Ground-state phase diagram of the Ising model on the bcc lattice

The infinite bcc lattice consists of the integer points (x, y, z) with all three coordinates even or all odd, with metric R² = x² + y² + z². Each site has a spin σ = ±1, and H = Σ J σᵢσⱼ − Σ h σᵢ, counting each pair once, with couplings labelled by symmetry class.

class | R² | example | pairs per site
1 | 3 | (0,0,0) to (1,1,1) | 4
3 | 8 | (0,0,0) to (2,2,0) | 6

Bound the ground-state energy per site, E₀, for all real J₁, J₃ and h.

With spatial averages M = ⟨σ⟩ and C = ⟨σᵢσⱼ⟩, the energy per site is E = −hM + 4J₁C₁ + 6J₃C₃. An inequality that holds in every state of a small cluster can be averaged over all the cluster's symmetry images. That makes it a linear constraint on these moments in any configuration, periodic or not. Below, a, b, c, … are the values on a cluster's sites, in order, and brackets give the classes of their pairs. A star marks the image under reversal of all spins.

On the pair a (0,0,0), b (2,2,0) [in class 3], L₁ = ⟨(1−a)(1−b)⟩ = 1 − 2M + C₃ ≥ 0.
On (0,0,0), (1,1,1) [in class 1], L₂ = ⟨(1−a)(1−b)⟩ = 1 − 2M + C₁ ≥ 0.
On the triangle a (0,0,0), b (2,2,0), c (1,1,1) [ac, bc in class 1; ab in 3], ⟨(a+b−c)²⟩ = 3 − 4C₁ + 2C₃ ≥ 1, as the sum is odd, so L₃ = 1 − 2C₁ + C₃ ≥ 0.
On the regular tetrahedron a (0,0,0), b (2,2,0), c (2,0,2), d (0,2,2) [all pairs in class 3], ⟨(a+b+c+d−1)²⟩ = 5 − 8M + 12C₃ ≥ 1, so L₄ = 1 − 2M + 3C₃ ≥ 0.
On the centred tetrahedron a (0,0,0), b (2,2,0), c (1,1,1), d (2,0,2), e (0,2,2) [ac, bc, cd, ce in 1; ab, ad, ae, bd, be, de in 3], ⟨(a+b−c+d+e)²⟩ = 5 − 8C₁ + 12C₃ ≥ 1, so L₅ = 1 − 2C₁ + 3C₃ ≥ 0.
On the sites of L₅, ⟨(a+b+c+d+e)²⟩ = 5 + 8C₁ + 12C₃ ≥ 1, so L₆ = 1 + 2C₁ + 3C₃ ≥ 0.
On the sites of L₅, ⟨(a+b−c+d+e−2)²⟩ = 9 − 12M − 8C₁ + 12C₃ ≥ 1, so L₇ = 2 − 3M − 2C₁ + 3C₃ ≥ 0.
On the sites of L₅, ⟨(a+b−2c+d+e−1)²⟩ = 9 − 4M − 16C₁ + 12C₃ ≥ 1, so L₈ = 2 − M − 4C₁ + 3C₃ ≥ 0.
On the sites of L₅, ⟨(a+b+c+d+e−2)²⟩ = 9 − 20M + 8C₁ + 12C₃ ≥ 1, so L₉ = 2 − 5M + 2C₁ + 3C₃ ≥ 0.
On the sites of L₅, ⟨(a+b+2c+d+e−1)²⟩ = 9 − 12M + 16C₁ + 12C₃ ≥ 1, so L₁₀ = 2 − 3M + 4C₁ + 3C₃ ≥ 0.
On a (1,1,−1), b (0,0,0), c (2,0,0), d (0,2,0), e (1,−1,1), f (−1,1,1), g (1,1,1), k (0,0,2), add these lines, whose means follow the arrows:
  −(a + b + c + d + e + f + g + k) → −8M
  ab + ac + ad + be + bf + ce + cg + df + dg + ek + fk + gk → 12C₁
  ae + af + cd + ck + dk + ef → 6C₃
Over 2⁸ states the least sum is −6, so L₁₁ = 3 − 4M + 6C₁ + 3C₃ ≥ 0.

These and their starred images, with the obvious 1 − C₃ ≥ 0, enclose a polytope with 16 vertices, listed here up to reversal. As E is linear, its least value at a vertex bounds E₀ from below.

vertex | k with Lₖ = 0 | M | C₁ | C₃ | E
I | 1, 2, 3, 7, 8 | 1 | 1 | 1 | 4J₁ + 6J₃ − h
II | 4, 4*, 5, 6 | 0 | 0 | −1/3 | −2J₃
III | 2, 2*, 11, 11* | 0 | −1 | 1 | 6J₃ − 4J₁
IV | 4, 5, 7, 8 | 1/3 | 1/3 | −1/9 | (4J₁ − 2J₃ − h)/3
V | 2, 9, 10, 11 | 1/3 | −1/3 | 1/9 | (2J₃ − 4J₁ − h)/3
VI | 1, 4, 7, 9 | 1/2 | 1/4 | 0 | (2J₁ − h)/2
VII | 3, 5, 8, 8* | 0 | 1/2 | 0 | 2J₁
VIII | 6, 10, 10*, 11, 11* | 0 | −1/2 | 0 | −2J₁
IX | 1, 2, 9 | 3/5 | 1/5 | 1/5 | (4J₁ + 6J₃ − 3h)/5
X | 4, 6, 9, 10 | 1/5 | −1/5 | −1/5 | (−4J₁ − 6J₃ − h)/5

Periodic structures realize these:
I: σ = +1 everywhere.
II: σ = −1 only where x − z ≡ 0 mod 4 (2-site cell).
III: σ = −1 only where x ≡ 0 mod 2 (2-site cell, B2 order).
IV: σ = −1 only where x − z ≡ 0 mod 3 (3-site cell).
V: σ = −1 only where z ≡ 0 mod 3 (3-site cell, C11b order).
VI: σ = −1 only at (0,0,0), with periods (1,1,1), (−1,3,−1), (−1,−1,3) (4-site cell).
VII: σ = −1 only where x − z ≡ 0, 2 mod 8 (4-site cell).
VIII: σ = −1 only where 3x − z ≡ 0, 2 mod 8 (4-site cell).
IX: σ = −1 only where 2x + z ≡ 0 mod 5 (5-site cell).
X: σ = −1 only where 2x + z ≡ 0, 1 mod 5 (5-site cell).

As all 16 are realized, the bound is always exact. A realized vertex is a ground state wherever no adjacent vertex (in brackets) is lower, for example:
IV: 4J₁ + 10J₃ ≥ h (I), h ≥ 4J₁ + 4J₃ (II), 4J₃ ≥ 2J₁ + h (VI), 2J₁ + 2J₃ + h ≥ 0 (VII).
V: 16J₃ + h ≥ 8J₁ (III), h ≥ 2J₁ + 2J₃ (VIII), 8J₁ + 2J₃ ≥ h (IX), 4J₁ + h ≥ 14J₃ (X).
VI: 6J₁ + 12J₃ ≥ h (I), 2J₁ + h ≥ 4J₃ (IV), 12J₃ ≥ 2J₁ + h (IX), h ≥ 6J₁ + 4J₃ (X).
VII: 2J₁ + 6J₃ ≥ h (I), 2J₁ + 6J₃ + h ≥ 0 (I*), 2J₁ + 2J₃ + h ≤ 0 (IV), h ≥ 2J₁ + 2J₃ (IV*).
VIII: 3J₃ ≥ J₁ (III), 2J₁ + 2J₃ ≥ h (V), 2J₁ + 2J₃ + h ≥ 0 (V*), 6J₁ ≥ 6J₃ + h (X), 6J₁ + h ≥ 6J₃ (X*).
IX: 8J₁ + 12J₃ ≥ h (I), h ≥ 8J₁ + 2J₃ (V), 2J₁ + h ≥ 12J₃ (VI).
X: 4J₁ + h ≥ 4J₃ (II), 14J₃ ≥ 4J₁ + h (V), 6J₁ + 4J₃ ≥ h (VI), 6J₃ + h ≥ 6J₁ (VIII).

The last table starts from the box in which each moment has its own range, and admits the Lₖ by cluster size. It counts the region's vertices and those that a structure realizes. The searches whose results were kept took 0.2 s, with candidate clusters and inequalities already listed.

inequalities | vertices | realized | relative volume
none | 8 | 2 | 5.35
up to 2 sites | 5 | 3 | 1.78
up to 3 sites | 5 | 3 | 1.34
up to 4 sites | 9 | 3 | 1.13
up to 5 sites | 17 | 16 | 1.01
up to 8 sites | 16 | 16 | 1.00